Boundary terms in a cluster bound for the Kondo lattice model on the triangular lattice at n = 1

Spin-½ electrons move on an infinite two-dimensional lattice. Each site i also has a localized spin ½, labelled i′. The bond vectors, in the lattice basis, are (1,0), (0,1), (1,1). Each site has six bonds.

  H = −Σ_bonds t T_ij + Σ_sites J_K S_i·S_i′,

with T_ij = Σ_σ (c†_iσ c_jσ + h.c.), n_i = n_i↑ + n_i↓ and S_i the spin at i. Here t = 1 and J_K = −2. There is n = 1 electron per site, and e is the ground-state energy per site.

Take the cluster 00 01 10, with sites numbered 1 to 3 in that order. Sites are named by position, so 10 is the site at (1,0). Which equalities between the means of equivalent operators raise its lower bound on e most, starting from equal weights?

Bounds are rounded outwards (lower ones down, upper ones up). Gaps and percentages come from the printed numbers.

Averaging a ground state over the lattice's symmetries keeps its energy and gives equivalent terms equal means. So if a cluster operator h has the same total coefficient, for each type of term, as one cell of H − μ Σ n_i, then e − μ = ⟨h⟩, which is at least the lowest level λ of h over all sectors of particle number and Sᶻ. Each bound has its own best μ, and a cluster's means refer to a mixture of the lowest states of h with the right density. The cluster has the bonds 12 13. Equal weights give
  h = −1.5(T_12 + T_13) − (2/3)(S_1·S_1′ + S_2·S_2′ + S_3·S_3′) − μ[(1/3)(n_1 + n_2 + n_3)],
and e ≥ −4.4339 at μ ≈ 0.00. The largest sector has 56 states. Some of the means that should agree are (uncertified)
  S_1·S_1′ 0.039, S_2·S_2′ 0.141.

Upper bounds come from trial states. Uncorrelated sites, filled at random so as to minimize just the on-site terms, have energy −0.5. A Fermi sea among frozen local spins (hardly any net spin) gives e ≤ −2.0325. Separate strips holding 11/15 of the bonds, in matrix-product states of bond dimension 50, give e ≤ −1.7884. A gap is the distance from a lower bound to −2.0325, relative to the energy −0.5 + 2.0325 = 1.5325 gained over the uncorrelated sites.

If operators F and G are equivalent in the lattice, a multiple of F − G may be added to h, and the best one forces ⟨F⟩ = ⟨G⟩. Below, operators are averaged over the permutations generated by (2 3). We write d_i = n_i↑ n_i↓. For the five types of operator whose means disagree most, among simple ones on up to three orbitals, imposing just the most violated relation gives
  n_2 S_1·S_2′ − n_1 S_1′·S_2, with mean 0.190: e ≥ −4.4252;
  S_1·S_2′ − S_1′·S_2, with mean 0.190: e ≥ −4.4252;
  S_2·S_2′ − S_1·S_1′, with mean 0.102: e ≥ −4.3138;
  n_1 S_2·S_2′ − n_2 S_1·S_1′, with mean 0.102: e ≥ −4.3237;
  n_2 d_1 − n_1 d_2, with mean 0.073: e ≥ −4.3721.
Each step below makes such trials and keeps the best, reoptimizing all coefficients. An arrow is a translation, and ~ another symmetry.
step | F | G | their sites | ⟨F⟩, ⟨G⟩ before | both after | lower bound | its rise as a share of the starting gap
1 | S_2·S_2′ | S_1·S_1′ | 01 → 00 | 0.141, 0.039 | 0.064 | −4.3138 | 5.0%
2 | S_1·S_2′ | S_1′·S_2 | 00 01 ~ 00 01 | −0.019, −0.109 | −0.0004 | −4.3138 | 0%
3 | n_2 d_1 | n_1 d_2 | 01 00 ~ 00 01 | 0.121, 0.106 | 0.121 | −4.3138 | 0%
4 | d_1 S_1′·S_2′ | d_2 S_1′·S_2′ | 00 01 ~ 01 00 | −0.012, −0.018 | −0.013 | −4.3138 | 0%

Steps 2, 3 and 4 bring in operators that h did not contain. Rounded to three decimals, which removes steps 2, 3 and 4, the final certificate, at μ = 0, adds to h
  1.333(S_2·S_2′ − S_1·S_1′).
With 0, 1, 2, … electrons the lowest levels are about 0.00, −2.39, −4.314, −4.314, −4.314, −2.39, 0.00. The proved minimum gives e ≥ −4.3139. A separate certificate, not shown, has less rounded coefficients, and its own minimum over all particle numbers gives −4.3138.

Optimizing the weights of H's terms imposes 2 relations and gives −4.3138. Whole families (on any orbitals, primed or not), with X_ij = Σ_σ (c†_iσ c_jσ + h.c.) n_i,−σ and S_ij = ½ c†_i σ c_j + h.c. (σ being the Pauli matrices), add to that:
family | more relations | lower bound | share of that gap closed
+ the families on up to two orbitals together | 4 | −4.3138 | 0%
+ the families on up to three orbitals together | 11 | −4.3133 | 0.02%
The families d_i, S_i·S_j, X_ij, n_i d_j, S_k·S_ij, n_k S_i·S_j and d_k S_i·S_j, with eleven relations in all, gain next to nothing alone and have no row. The last row took 0.2 s from a warm start, and the four chosen relations reach 99.6% of its gain over their starting point.

The gap 2.2808 of the best bound splits among the terms of H by the difference of their uncertified means:
term | coefficient per site | mean in the bound | in the best trial state | part of the gap
S_i·S_i′ | −2 | 0.0632 | 0.0561 | 0.014
T_ij | −3 | 1.3956 | 0.6401 | 2.267

Result: −4.3133 ≤ e ≤ −2.0325, a gap of 149%. The lower bound comes from adding the families on up to three orbitals together, by a separate certificate that is not shown.